Weighted clusters for the spin-1 Heisenberg model on the NbO net

Spins 1 sit on the infinite NbO net (a cubic net of square-planar sites). Its 3D cell has three sites (A1 to A3), and A2(−1,−1,0) is A2 shifted by (−1,−1,0) cells. Each cell's six bonds are equivalent, with J = 1: A1–A2, A1–A2(−1,−1,0), A1–A3(−1,0,0), A1–A3(0,0,1), A2–A3, A2–A3(0,1,1).
H = Σ J Sᵢ·Sⱼ counts each bond once, with ħ = 1. Bound the ground-state energy per site, e.

Bounds are rounded outwards (lower ones down, upper ones up), and a tiny safety margin can shift even round values. Gaps and percentages come from the printed numbers.

Let c be the mean of ⟨S·S⟩ over the bonds. Then e = 2c. Adding angular momenta shows 4c ≥ −5 on a four-arm star (A1, A2, A3(−1,0,0), A3(0,0,1), A2(−1,−1,0)). Multiplying by 0.5 gives e ≥ −2.5000.

Any state bounds e from above. These repeat a unit along the given cell vectors, perhaps with commuting or disjoint gates on top, so that interval arithmetic can evaluate them on the infinite lattice.
optimized unit | repeated by | e ≤
six unentangled spins | (1,1,0) (1,0,1) (0,1,1) | −2 + 10⁻⁶
six spins with 12 commuting gates exp(−iθSᶻSᶻ), one a bond, in local axes | (1,1,0) (1,0,1) (0,1,1) | −2.2649
two 9-site clusters | (2,0,0) (1,1,2) (0,1,−1) | −2.1532
two 9-site clusters joined by six 3-site gates | (2,0,0) (1,1,2) (0,1,−1) | −2.2443

For Anderson's cluster bound, spread one cell's total coupling, 6 for c, over the matching terms in a cluster, to make an operator W. Averaged over its symmetry copies, ⟨W⟩ = 3e in the ground state, so e ≥ λ/3 for its lowest eigenvalue λ. The weights can be tuned, and other terms added with weights that cancel over equivalent places, since neither changes that average. These are six of 21 clusters tried with tuned weights, each the best trade-off of bound and simplicity in its size range, except V, picked as a weaker contrast:
I, A1 with three of its four neighbours: A1, A2(−1,−1,0), A3(−1,0,0), A3(0,0,1)
II, A1 with its four neighbours: A1, A2, A3(−1,0,0), A3(0,0,1), A2(−1,−1,0)
III, A1 with its four neighbours and one further site: A1, A2(−1,−1,0), A2, A3(−1,0,0), A3(0,0,1), A1(−1,−1,0)
IV, a hexagon with two of its twelve neighbours: A1, A2, A3, A1(1,0,0), A2(0,−1,0), A3(0,0,1), A1(0,−1,0), A3(0,−1,0)
V, an octagon: A1, A2, A1(1,1,0), A3(0,1,0), A1(0,1,−1), A2(−1,0,−1), A1(−1,0,−1), A3(−1,0,0)
VI, a bond with its six neighbours and two further sites: A1, A2, A1(1,1,0), A2(−1,−1,0), A1(−1,−1,0), A2(1,1,0), A3, A3(−1,0,0), A3(0,0,1), A3(0,1,1)

The table has certified lower bounds on e, with the number of free weights in brackets. The gap is from a row's best bound to the best trial state's energy, relative to that energy's magnitude, 2.2649.
cluster | sites | bonds | equal weights | tuned weights | added pair terms | added four-site terms | gap | seconds
I | 4 | 3 | −2.6667 | −2.6667 (1) | −2.6667 (2) | none free | 18% | <0.1
II | 5 | 4 | −2.5001 | none free | none free | none free | 10% | <0.1
III | 6 | 5 | −2.6306 | −2.5001 (3) | −2.5001 (12) | −2.5001 (17) | 10% | 0.1
IV | 8 | 8 | −2.6301 | −2.4979 (3) | −2.4415 (20) | −2.4413 (57) | 7.8% | 6
V | 8 | 8 | −2.8343 | none free | none free | none free | 25% | <0.1
VI | 10 | 9 | −2.6565 | −2.4835 (3) | −2.4560 (16) | not run | 8.4% | 11
On IV, tuned weights close 36% of the gap from −2.6301, added pair terms 15% and added four-site terms 0.055%. The 6 sites of III beat the 8 of V by 0.3342.

Number the sites of II from 1 to 5. Equal weights put 1.5 for c on 1–2, 1–3, 1–4, 1–5. For total Sᶻ = 1, 2, 3, 4, 5, W's lowest levels are −7.5000, −7.5000, −7.5000, −1.5000, 6.0000, and no other sector goes below the least of them. Interval Cholesky factorization proves W ≥ −7.5001, so e ≥ −2.5001.

The best lower bound is the table's entry for IV with added four-site terms, whose certificate isn't printed. So −2.4413 ≤ e ≤ −2.2649, which is 0.2649 to 0.4413 below the unentangled state's −2. Quantum Monte Carlo on 1536 sites at temperature 1/20 gives an uncertified −2.3024 ± 0.0004, 79% of the way from the lower bound to the upper.